Testing twelve moments of four fermion modes

The c are fermion operators, and n = c†c. Does any state have these means?
  (a) ⟨n₁⟩ = 0.1, ⟨n₂⟩ = 0.85, ⟨n₃⟩ = 0.15, ⟨n₄⟩ = 0.9, ⟨n₁n₃⟩ = 0.05, ⟨n₁n₄⟩ = 0.05, ⟨n₂n₄⟩ = 0.8, ⟨c†₁c₂⟩ = 0.15, ⟨c†₃c₄⟩ = 0.15, ⟨n₁c†₃c₄⟩ = 0.25, ⟨n₄c†₁c₂⟩ = 0.2, ⟨c†₁c†₃c₄c₂⟩ = −0.2
  (b) ⟨n₁⟩ = 0.1, ⟨n₂⟩ = 0.95, ⟨n₃⟩ = 0.3, ⟨n₄⟩ = 0.45, ⟨n₁n₃⟩ = 0.05, ⟨n₁n₄⟩ = 0, ⟨n₂n₄⟩ = 0.45, ⟨c†₁c₂⟩ = −0.05, ⟨c†₃c₄⟩ = 0.45, ⟨n₁c†₃c₄⟩ = 0, ⟨n₄c†₁c₂⟩ = 0, ⟨c†₁c†₃c₄c₂⟩ = 0.15
  (c) ⟨n₁⟩ = 0.68, ⟨n₂⟩ = 0.16, ⟨n₃⟩ = 0.86, ⟨n₄⟩ = 0.2, ⟨n₁n₃⟩ = 0.64, ⟨n₁n₄⟩ = 0.04, ⟨n₂n₄⟩ = 0, ⟨c†₁c₂⟩ = −0.32, ⟨c†₃c₄⟩ = 0.16, ⟨n₁c†₃c₄⟩ = 0.16, ⟨n₄c†₁c₂⟩ = 0, ⟨c†₁c†₃c₄c₂⟩ = −0.1
  (d) ⟨n₁⟩ = 0.32, ⟨n₂⟩ = 0.58, ⟨n₃⟩ = 0.52, ⟨n₄⟩ = 0.68, ⟨n₁n₃⟩ = 0, ⟨n₁n₄⟩ = 0.16, ⟨n₂n₄⟩ = 0.36, ⟨c†₁c₂⟩ = −0.16, ⟨c†₃c₄⟩ = 0.16, ⟨n₁c†₃c₄⟩ = 0, ⟨n₄c†₁c₂⟩ = −0.16, ⟨c†₁c†₃c₄c₂⟩ = −0.1

(a) For A = x₁·c†₁c†₃ + x₂·c†₁c†₄ + x₃·c†₂c†₄ with real x, every state has ⟨A†A⟩ = xᵀMx ≥ 0 (the Q condition). Here Mᵢⱼ is the real part of ⟨Oᵢ†Oⱼ⟩, for the operators O in A. The given means are real, so the adjoint of each operator has the same mean:
  M₁₁ = 1 − ⟨n₁⟩ − ⟨n₃⟩ + ⟨n₁n₃⟩; M₁₂ = −⟨c†₃c₄⟩ + ⟨n₁c†₃c₄⟩; M₁₃ = ⟨c†₁c†₃c₄c₂⟩
  M₂₂ = 1 − ⟨n₁⟩ − ⟨n₄⟩ + ⟨n₁n₄⟩; M₂₃ = −⟨c†₁c₂⟩ + ⟨n₄c†₁c₂⟩
  M₃₃ = 1 − ⟨n₂⟩ − ⟨n₄⟩ + ⟨n₂n₄⟩
With the given numbers, M = [[0.8, 0.1, −0.2], [0.1, 0.05, 0.05], [−0.2, 0.05, 0.05]]. No principal 2 × 2 minor is negative. Completing squares,
  20xᵀMx = (2x₁ + x₂ + x₃)² + 3(2x₁ − x₃)² − 3x₃².

The squared forms are independent, so a negative coefficient makes xᵀMx negative for some x, and no state has these means. For example, A = c†₁c†₃ − 2c†₁c†₄ + 2c†₂c†₄ demands 9 − 5⟨n₁⟩ − 4⟨n₂⟩ − ⟨n₃⟩ − 8⟨n₄⟩ + 8⟨c†₁c₂⟩ + 4⟨c†₃c₄⟩ + ⟨n₁n₃⟩ + 4⟨n₁n₄⟩ + 4⟨n₂n₄⟩ − 4⟨n₁c†₃c₄⟩ − 8⟨n₄c†₁c₂⟩ + 4⟨c†₁c†₃c₄c₂⟩ ≥ 0, but 9 − 5·0.1 − 4·0.85 − 0.15 − 8·0.9 + 8·0.15 + 4·0.15 + 0.05 + 4·0.05 + 4·0.8 − 4·0.25 − 8·0.2 + 4·(−0.2) = −0.4.

(b) With the given numbers, M = [[0.65, −0.45, 0.15], [−0.45, 0.45, 0.05], [0.15, 0.05, 0.05]]. Completing squares,
  20xᵀMx = (3x₁ + x₂ + x₃)² + 4(x₁ − 3x₂)² − 28x₂².

No state has these means: A = c†₁c†₃ + c†₁c†₄ − c†₂c†₄ demands 3 − 2⟨n₁⟩ − ⟨n₂⟩ − ⟨n₃⟩ − 2⟨n₄⟩ + 2⟨c†₁c₂⟩ − 2⟨c†₃c₄⟩ + ⟨n₁n₃⟩ + ⟨n₁n₄⟩ + ⟨n₂n₄⟩ + 2⟨n₁c†₃c₄⟩ − 2⟨n₄c†₁c₂⟩ − 2⟨c†₁c†₃c₄c₂⟩ ≥ 0, but 3 − 2·0.1 − 0.95 − 0.3 − 2·0.45 + 2·(−0.05) − 2·0.45 + 0.05 + 0.45 − 2·0.15 = −0.15.

(c) With the given numbers, M = [[0.1, 0, −0.1], [0, 0.16, 0.32], [−0.1, 0.32, 0.64]]. Completing squares,
  50xᵀMx = 5(x₁ − x₃)² + 8(x₂ + 2x₃)² − 5x₃².

No state has these means: A = c†₁c†₃ − 2c†₁c†₄ + c†₂c†₄ demands 6 − 5⟨n₁⟩ − ⟨n₂⟩ − ⟨n₃⟩ − 5⟨n₄⟩ + 4⟨c†₁c₂⟩ + 4⟨c†₃c₄⟩ + ⟨n₁n₃⟩ + 4⟨n₁n₄⟩ + ⟨n₂n₄⟩ − 4⟨n₁c†₃c₄⟩ − 4⟨n₄c†₁c₂⟩ + 2⟨c†₁c†₃c₄c₂⟩ ≥ 0, but 6 − 5·0.68 − 0.16 − 0.86 − 5·0.2 + 4·(−0.32) + 4·0.16 + 0.64 + 4·0.04 − 4·0.16 + 2·(−0.1) = −0.1.

(d) With the given numbers, M = [[0.16, −0.16, −0.1], [−0.16, 0.16, 0], [−0.1, 0, 0.1]]. Completing squares,
  50xᵀMx = 8(−x₁ + x₂)² + 5(−x₁ + x₃)² − 5x₁².

No state has these means: A = c†₁c†₃ + c†₁c†₄ + c†₂c†₄ demands 3 − 2⟨n₁⟩ − ⟨n₂⟩ − ⟨n₃⟩ − 2⟨n₄⟩ − 2⟨c†₁c₂⟩ − 2⟨c†₃c₄⟩ + ⟨n₁n₃⟩ + ⟨n₁n₄⟩ + ⟨n₂n₄⟩ + 2⟨n₁c†₃c₄⟩ + 2⟨n₄c†₁c₂⟩ + 2⟨c†₁c†₃c₄c₂⟩ ≥ 0, but 3 − 2·0.32 − 0.58 − 0.52 − 2·0.68 − 2·(−0.16) − 2·0.16 + 0.16 + 0.36 + 2·(−0.16) + 2·(−0.1) = −0.1.